The Hartree–Fock weight in nicotinic acid, from energy moments

Nicotinic acid, C₆H₅NO₂, has the SMILES OC(=O)c1cccnc1, whose order numbers its heavy atoms. It is held planar, with these (y, z) in Å: O1 (−0.97, −2.53), C2 (0.26, −1.95), O3 (1.28, −2.60), C4 (0.19, −0.46), C5 (−1.01, 0.25), C6 (−0.96, 1.64), C7 (0.29, 2.26), N8 (1.46, 1.59), C9 (1.39, 0.26), H on O1 (−0.81, −3.49). The other hydrogens lie on the outer bisectors, with C–H = 1.09 Å. Ĥ is the Coulomb Hamiltonian of 8 of its 10 valence π electrons (56 electrons in all are frozen) in 8 orbitals: π₂² π₃² π₄² π₅² of Hartree–Fock (RHF) in 6-31G, and the 4 virtual π combinations closest to the STO-3G space. Its rounded integrals define a finite-basis problem, not the continuum one. Energies are in mEh, with totals counted from E(RHF) = −434.116 Eh. The Fock levels are π₂ −559 (24% on N8), π₃ −498 (47% on O3), π₄ −402 (33% on C5), π₅ −371 (29% on C6), π₆ 134 (23% on C7), π₇ 190 (33% on C9), π₈ 270 (34% on C2) and π₉ 432 (22% on C4). Percentages are uncertified weights of orbitals on atoms and, below, of vectors in excitations i → a of the RHF determinant (only the largest are listed).

ψ is the lowest of 1764 ¹A′ states (in Cs), with energy E₀. Bound w = |⟨Φ|ψ⟩|², for the RHF determinant Φ, from its Lanczos coefficients a_k (diagonal) and b_k, which encode its energy moments, and a sharp floor under the second level. Bounds are rounded outwards. Widths are taken from the printed bounds; other table entries, intermediate steps and diagnostics use unrounded values.

As exceptions, (V/D)², the share of the variance and the share of the slack come from the printed numbers.

The second ¹A′ level (25% π₅ → π₇), rounded down, is β = 144. A verified Cholesky factorization of Ĥ − β plus a rank-one term proves that only ψ lies below it (this step needs the whole matrix, and is not timed below). So w is Φ's whole weight below 144. These are the heaviest excitations in ψ, each with the norm V and mean energy D of its part of ĤΦ, and the first-order weight (V/D)² (all uncertified):
excitation | coupling V | energy D | (V/D)² | weight in ψ
π₄ π₅ → π₆ π₇ | 74 | 755 | 0.0096 | 0.010
π₄² → π₇² | 71 | 738 | 0.0093 | 0.0090
π₂ π₄ → π₇ π₉ | 67 | 1249 | 0.0029 | 0.0063
π₄² → π₆ π₇ | 30 | 694 | 0.0019 | 0.0052
π₅² → π₆² | 47 | 661 | 0.0051 | 0.0049

Their V² make up 27% of the variance, b₁² = 260.17². With a₁ = 0, Cantelli's inequality gives w ≥ 144²/(144² + 260.17²) ≈ 0.234. Next, a₂ = 873.80, so the Ritz values are 436.9 ∓ √(436.9² + 260.17²) = −71.60 and 945.40. As E₀ is below the first, averaging (Ĥ − 945.40)² in Φ gives w ≤ (260.17² + 945.40²)/1017.00² ≈ 0.930 (Gauss). For the other side, the pivots of the Lanczos matrix minus β start from d₁ = −144, with d₂ = 873.80 − 144 + 260.17²/144 = 1199.9. Closing the chain with a* = β + b₂²/d₂ = 144 + 426.67²/1199.9 = 295.7 makes β an eigenvalue, with the levels −121.2, 144 and 1146.7 (Gauss–Radau) and the lowest eigenvector (1, −0.4659, 0.4768). No spectrum with these moments has less weight below β (Chebyshev–Markov–Stieltjes), so w ≥ 1/(1 + 0.4659² + 0.4768²) ≈ 0.692.

Repeating this for 9 steps (24 ms to find a_k and b_k), the lowest levels also enclose E₀ (Lehmann, Ritz). The last column uses the uncertified w = 0.8847:
k | a_k | b_k | d_k | a* | E₀ ≥ | E₀ ≤ | w ≥ | w ≤ | width/(1 − w)
1 | 0 | 260 | −144 | −326 | −470.1 | 0 | 0.234 | 1 | 6.6
2 | 874 | 427 | 1200 | 296 | −121.3 | −71.5 | 0.692 | 0.930 | 2.1
3 | 1327 | 687 | 1032 | 602 | −93.8 | −81.8 | 0.823 | 0.903 | 0.69
4 | 1712 | 774 | 1110 | 683 | −87.9 | −84.6 | 0.863 | 0.891 | 0.24
5 | 2011 | 932 | 1327 | 798 | −86.25 | −85.28 | 0.8775 | 0.8870 | 0.082
6 | 2355 | 943 | 1557 | 715 | −85.73 | −85.47 | 0.8828 | 0.8857 | 0.025
7 | 1821 | 948 | 1106 | 957 | −85.617 | −85.530 | 0.8840 | 0.8852 | 0.010
8 | 1905 | 881 | 949 | 962 | −85.589 | −85.556 | 0.88443 | 0.88490 | 0.0041
9 | 2166 | 877 | 1204 | 783 | −85.5758 | −85.5658 | 0.88461 | 0.88479 | 0.0016

At k = 3, 77% of the slack is in the lower bound, whose spectrum puts 0.11 at 144. The true second level has 1.7×10⁻⁵, and the heaviest excited levels have 0.0068 at 251 (55% π₅ → π₆), 0.021 at 442 (16% π₅ → π₉) and 0.015 at 453 (14% π₅² → π₆²), uncertified. Lowering β to 29 or −40 would leave w ≥ 0.673 or 0.268. Knowing E₀ = −85.57 would give Eckart's w ≥ 144/229.57 ≈ 0.627, and Gordon's w ≤ 1/(1 + (85.57/260.17)²) ≈ 0.903, and then [0.850, 0.889] at k = 2, [0.8760, 0.8858] at k = 3 and [0.8824, 0.8851] at k = 4.